Testing second-order perturbation theory for a linear rotor in an axial field

(a) A linear rotor has H = L² + V with V = −cos θ + 4 cos²θ, in units of its rotational constant. E₀ is its lowest energy. Let C be the energy through second order in P = V. First order is too high and the second-order term is negative, which suggests E₀ ≥ C. Prove or refute this.
(b) As in (a), with V = −2 cos θ + 4 cos²θ.

Bounds are rounded outwards (lower ones down, upper ones up), and in the proof C is rounded towards E₀. Gaps and percentages come from the rounded numbers as printed.

(a) The ground state has no node, so work among functions of θ alone. Here ∇²ψ = ψ″ + ψ′ cot θ, with weight sin θ. With c = cos θ ∈ [−1, 1], V = 4c² − c.

Without P = 4c² − c the state is φ = 1, at energy 0. Averaging over the normalized measure, ⟨cⁿ⁺²⟩/⟨cⁿ⟩ = (n + 1)/(n + 3) and odd moments vanish, so ⟨c²⟩ = 1/3 and ⟨c⁴⟩ = 1/5. Then the first order is ⟨4c² − c⟩ = 4/3. The correction gφ solves −∇²g = −4c² + c + 4/3, and matching powers gives g = c/2 − 2c²/3. The second order is
  ⟨g(P − 4/3)⟩ = ⟨−8c⁴/3 + 8c³/3 + 7c²/18 − 2c/3⟩ = −8/15 + 7/54 = −109/270
so C = 4/3 − 109/270 = 251/270 < 0.930.

For real W(θ), integrating ‖ψ′ + Wψ‖² by parts gives H = A†A + U, with A = d/dθ + W and U = V + div W − W², where div W = W′ + W cot θ. As A†A ≥ 0, E₀ ≥ inf U, and a number lies under U if the difference can be written with no negative term. With W = (bc + a) sin θ, U = b²c⁴ + 2abc³ + (a² − b² + 3b + 4)c² + (−2ab + 2a − 1)c − a² − b, and inf U is largest near a = 0.266 and b = −1.09. For W = (1/4 − 17c/16) sin θ,
  div W = −51c²/16 + c/2 + 17/16 and W² = −289c⁴/256 + 17c³/32 + 273c²/256 − 17c/32 + 1/16
  U = 289c⁴/256 − 17c³/32 − 65c²/256 + c/32 + 1
  U − 47/50 = (289/256)(c² − 4c/17 − 1/5)² + (9/95)(c − 19/48)² + 983c²/24320 ≥ 0
so E₀ ≥ 47/50 = 0.94. That exceeds C, so the claim is true here.

Upper bound. The mean energy of any trial state is at least E₀. Take ψ = 1 + c/2, so that ψ′ = −(1/2) sin θ. Averaging over the normalized measure, ⟨cⁿ⁺²⟩/⟨cⁿ⟩ = (n + 1)/(n + 3) and odd moments vanish, so ⟨c²⟩ = 1/3 and ⟨c⁴⟩ = 1/5. Then
  norm = ⟨c²/4 + c + 1⟩ = 1/12 + 1 = 13/12
  kinetic = ⟨−c²/4 + 1/4⟩ = −1/12 + 1/4 = 1/6
  potential = ⟨c⁴ + 15c³/4 + 3c² − c⟩ = 1/5 + 1 = 6/5
and E₀ ≤ (1/6 + 6/5)/(13/12) = 82/65 < 1.262.

A more flexible state does better. Take ψ = 1 + 5c/24 − 5c²/12, so that ψ′ = (5c/6 − 5/24) sin θ. With ⟨c⁶⟩ = 1/7 as well,
  norm = ⟨25c⁴/144 − 25c³/144 − 455c²/576 + 5c/12 + 1⟩ = 5/144 − 455/1728 + 1 = 1333/1728
  kinetic = ⟨−25c⁴/36 + 25c³/72 + 125c²/192 − 25c/72 + 25/576⟩ = −5/36 + 125/576 + 25/576 = 35/288
  potential = ⟨25c⁶/36 − 125c⁵/144 − 215c⁴/72 + 1415c³/576 + 43c²/12 − c⟩ = 25/252 − 43/72 + 43/36 = 39/56
and E₀ ≤ (35/288 + 39/56)/(1333/1728) = 9894/9331 < 1.061.

So 0.940 ≤ E₀ ≤ 1.061, a gap of 11% of the zero-point energy (1.12). Numerically (uncertified) E₀ ≈ 1.0533. On the same scale the lower bound misses it by 10%, and the upper bounds 1.262 and 1.061 by 19% and 0.69%. C ≈ 0.9296 lies below the numerical E₀ by 11% of that scale.

(b) With c = cos θ ∈ [−1, 1], V = 4c² − 2c.

Without P = 4c² − 2c the state is φ = 1, at energy 0. Averaging over the normalized measure, ⟨cⁿ⁺²⟩/⟨cⁿ⟩ = (n + 1)/(n + 3) and odd moments vanish, so ⟨c²⟩ = 1/3 and ⟨c⁴⟩ = 1/5. Then the first order is ⟨4c² − 2c⟩ = 4/3. The correction gφ solves −∇²g = −4c² + 2c + 4/3, and matching powers gives g = c − 2c²/3. The second order is
  ⟨g(P − 4/3)⟩ = ⟨−8c⁴/3 + 16c³/3 − 10c²/9 − 4c/3⟩ = −8/15 − 10/27 = −122/135
so C = 4/3 − 122/135 = 58/135 < 0.430.

With W = (bc + a) sin θ, U = b²c⁴ + 2abc³ + (a² − b² + 3b + 4)c² + (−2ab + 2a − 2)c − a² − b, and inf U is largest near a = 0.521 and b = −1.06. For W = (1/2 − c) sin θ,
  div W = −3c² + c + 1 and W² = −c⁴ + c³ + 3c²/4 − c + 1/4
  U = c⁴ − c³ + c²/4 + 3/4
  U − 3/4 = c⁴ − c³ + c²/4 = c²(c − 1/2)² ≥ 0
so E₀ ≥ 3/4 = 0.75. That exceeds C, so the claim is true here.

Upper bound. Take ψ = 1 + c/2, so that ψ′ = −(1/2) sin θ. Averaging over the normalized measure, ⟨cⁿ⁺²⟩/⟨cⁿ⟩ = (n + 1)/(n + 3) and odd moments vanish, so ⟨c²⟩ = 1/3 and ⟨c⁴⟩ = 1/5. Then
  norm = ⟨c²/4 + c + 1⟩ = 1/12 + 1 = 13/12
  kinetic = ⟨−c²/4 + 1/4⟩ = −1/12 + 1/4 = 1/6
  potential = ⟨c⁴ + 7c³/2 + 2c² − 2c⟩ = 1/5 + 2/3 = 13/15
and E₀ ≤ (1/6 + 13/15)/(13/12) = 62/65 < 0.954.

A more flexible state does better. Take ψ = 1 + 2c/5 − 2c²/5, so that ψ′ = (4c/5 − 2/5) sin θ. With ⟨c⁶⟩ = 1/7 as well,
  norm = ⟨4c⁴/25 − 8c³/25 − 16c²/25 + 4c/5 + 1⟩ = 4/125 − 16/75 + 1 = 307/375
  kinetic = ⟨−16c⁴/25 + 16c³/25 + 12c²/25 − 16c/25 + 4/25⟩ = −16/125 + 4/25 + 4/25 = 24/125
  potential = ⟨16c⁶/25 − 8c⁵/5 − 48c⁴/25 + 112c³/25 + 12c²/5 − 2c⟩ = 16/175 − 48/125 + 4/5 = 444/875
and E₀ ≤ (24/125 + 444/875)/(307/375) = 1836/2149 < 0.855.

So 0.750 ≤ E₀ ≤ 0.855, a gap of 9.6% of the zero-point energy (1.09). Numerically (uncertified) E₀ ≈ 0.8385. On the same scale the lower bound misses it by 8.1%, and the upper bounds 0.954 and 0.855 by 11% and 1.5%. C ≈ 0.4296 lies below the numerical E₀ by 38% of that scale.